Three proposed lower bounds for masses 2, 1 and ∞ and charges −1, −3/4 and 3/2

In the 3D continuum (ħ = 1), three particles with masses 2, 1 and ∞ and charges −1, −3/4 and 3/2 have
H = p₁²/4 + p₂²/2 + 3/(4r₁₂) − 3/(2r₁₃) − 9/(8r₂₃).
E is the bottom of the spectrum, with particle 3 fixed.
Test these claims.
(a) 1/r₁₂ ≥ 1/(r₁₃ + r₂₃) ≥ (1/r₁₃ + 1/r₂₃)/4 lowers both attractions by 3/16, so E ≥ −2·(21/16)²/2 − (15/16)²/2.
(b) Particle 1 has at least −9/4, and screens particle 2's attraction from 9/8 to 3/8, so E ≥ −9/4 − 1·(3/8)²/2.
(c) In exp(−3r₁₃ − 9r₂₃/8), H has a mean of −2.14746 and a variance of 0.4206. Free particles have energy 0, so by Temple's inequality E ≥ −2.14746 − 0.4206/2.14746.

Final and intermediate bounds are rounded outwards (lower ones down, upper ones up) unless marked otherwise, with their coefficients rounded in the safe direction and a claim's variance up. The gap comes from the printed bounds.

1. A trial state. Any state's mean energy bounds E from above. Put r₁₂ = x + y, r₁₃ = x + z, r₂₃ = y + z, with volume r₁₂r₁₃r₂₃ dx dy dz. For the weight exp(−αx − βy − γz), let Π = αβγ. In units of 1/Π³, the overlap (the integral of 1) is 2(α + β + γ)(αβ + αγ + βγ) − 4Π, and the integral of 1/r₁₂ is 2α²β² + (α + β + γ)Π. By parts, ψ = e^(−F) has ⟨p²⟩ = ⟨∇²F⟩/2. Take ψ = exp(−7r₁₃/2 − r₂₃/2).
ψ² has (α, β, γ) = (7, 1, 8), Π = 56 and overlap 2·16·71 − 4·56 = 2048. 1/r₁₂ gives 2·7² + 896 = 994, 1/r₁₃ gives 2·56² + 896 = 7168 and 1/r₂₃ gives 2·8² + 896 = 1024.
Then p₁² gives (7/2)·7168 = 25088 and p₂² gives (1/2)·1024 = 512. The kinetic energy is (1/4)·25088 + (1/2)·512 = 6528 and the net attraction is −(3/4)·994 + (3/2)·7168 + (9/8)·1024 = 22317/2.
Multiplying the exponents by λ gives ⟨H⟩ ≤ 3.1875λ² − 5.4484λ. At λ ≈ 0.8547, E ≤ −5.4484²/(4·3.1875) ≤ −2.328.

2. A bound that holds. Without 3/(4r₁₂) the ground state is exp(−3r₁₃ − 9r₂₃/8), at −9/4 − 81/128 = −369/128, and the next level is 243/512 higher. The bare ground state has ⟨r₁₂⟩ = 3/6 + 3/(9/4) − (3·3² + 7·3·(9/8) + 3·(9/8)²)/(2·(33/8)³) ≤ 1.446, so by Cauchy–Schwarz 3/(4r₁₂) is at least (3/4)/1.446 times its projector. That lifts this one state and leaves the next level where it is.
E ≥ −369/128 + min((3/4)/1.446, 243/512) = −1233/512 ≥ −2.409.

3. The claims.
(a) comes to −2.163 (rounded down), and is false: the trial state lies at least 0.165 below it. The second inequality is reversed: at the radii 1/3 and 16/9 its sides are 0.474 and 0.891.
(b) comes to −2.321 (rounded down), and is false: the trial state lies at least 0.007 below it. By Newton's theorem 3/(4r₂₃) is the most that a spherical cloud can repel, so this is an upper bound.
(c) comes to about −2.343, which the bounds here don't decide. The argument fails. Temple needs the rest of the spectrum to lie above 0, but a continuum already starts at −9/4.

Result: −2.409 ≤ E ≤ −2.328. The gap is 3.5% of the trial state's total binding, 2.328.